Random isotopes in a harmonic breathing pyrochlore lattice: the zero-point energy

Atoms of mass 1 on the infinite breathing pyrochlore lattice (up and down tetrahedra share corners) have one displacement x each. A site has 3 up bonds and 3 down bonds. A bond costs ½K(x_i − x_j)², with K = 2 (up) and 1 (down), and each site has a tether 2x². Independently, with probability 1/2, each atom has its mass multiplied by 1/2.
Bound the quantum ground-state energy per atom, e, with ħ = 1.

Bounds and ranges, including those in percent, are rounded outwards (lower ends down, upper ends up). Gaps and other percentages come from the printed bounds.

Let ξ = 1 or 2 be the factor on an atom's inverse mass, so that ξ_k = ⟨ξᵏ⟩ = 3/2, 5/2, 9/2, 17/2, 33/2. With D the force-constant matrix in mass-weighted coordinates, e = ½ tr √D per atom. This is 1.778044 to 1.778045 if every ξ = 1, and 2.514534 to 2.514535 if every ξ = 2. It is jointly concave in the ξ's and, as a trace norm, jointly convex in their square roots. By Jensen's inequality, the uniform crystal with ξ = 3/2 gives e ≤ 2.1777, and that with ξ = 1.457 ≤ ⟨√ξ⟩² gives e ≥ 2.1462. The latter is also the energy of two pure domains, up to rounding.

At most μ₀ = 1 mode per atom can have ω > 0. The moments μ_k = tr Dᵏ per atom are sums over closed walks on the atoms. Staying has the weight 13/m, and stepping along a bond −K/m. Using one atom j times brings a factor ξ_j:
μ₁ = 13ξ₁ = 39/2
μ₂ = 169ξ₂ + 15ξ₁² = 1825/4
μ₃ = 2197ξ₃ + 585ξ₁ξ₂ − 54ξ₁³ = 11898
μ₄ = 28561ξ₄ + 10140ξ₁ξ₃ + 5121ξ₂² − 2460ξ₁²ξ₂ + 102ξ₁⁴ = 2639189/8
μ₅ = 371293ξ₅ + 164775ξ₁ξ₄ + 168090ξ₂ξ₃ − 34320ξ₁²ξ₃ − 35310ξ₁ξ₂² + 4560ξ₁³ξ₂ = 9478182

Now 2e sums ω over the modes, and μ_k sums ω²ᵏ. By Hölder's inequality, e ≤ ½√(μ₀μ₁) ≤ 2.2080 and e ≥ ½√(μ₁³/μ₂) ≥ 2.0156. Polynomials that are nonnegative for ω ≥ 0 and have no odd power beyond ω, summed over the modes, do better:
(ω − 4)²(ω − 5)²(ω² + 18ω + 101) = ω⁶ − 102ω⁴ + 6141ω² − 29160ω + 40400 ≥ 0, so 58320e ≤ 40400μ₀ + 6141μ₁ − 102μ₂ + μ₃, or e ≤ 2.1521.
ω(ω − 4)²(ω − 5)²(101ω³ + 1818ω² + 11821ω + 29160) = 101ω⁸ − 8682ω⁶ + 291381ω⁴ − 5769200ω² + 11664000ω ≥ 0, so 23328000e ≥ 5769200μ₁ − 291381μ₂ + 8682μ₃ − 101μ₄, or e ≥ 2.1234.

Such polynomials with n double roots need the moments up to μ_2n, and the best roots are Gauss nodes. The moments are exact, from an expansion in the fluctuations of ξ with the listed number of terms.
n | μ_2n/μ_(2n−1) | terms | e ≥ | e ≤ | gap/upper bound | seconds from n − 1 to n
2 | 27.7 | 594 | 2.1319 | 2.1498 | 0.83% | 0.004
3 | 29.4 | 4950 | 2.14442 | 2.14704 | 0.12% | 0.009
4 | 30.1 | 38746 | 2.146502 | 2.146801 | 0.014% | 0.07
5 | 30.5 | 296876 | 2.146716 | 2.146780 | 0.0030% | 0.6
6 | 30.7 | 2242744 | 2.146766 | 2.146776 | 0.00047% | 6
In all, 2.146766 ≤ e ≤ 2.146776.

The random mixture lies 0.022% to 0.023% above two pure domains, so zero-point motion strictly favours demixing. At other probabilities, with n = 5:
probability | μ₁ | μ₂ | e ≥ | e ≤ | excess over domains
0.1 | 14.3 | 237.85 | 1.851806 | 1.851871 | 0.006% to 0.010%
0.25 | 16.25 | 319.1875 | 1.962454 | 1.962534 | 0.014% to 0.019%
0.75 | 22.75 | 595.1875 | 2.330754 | 2.330782 | 0.014% to 0.016%
0.9 | 24.7 | 679.45 | 2.441053 | 2.441064 | 0.006% to 0.008%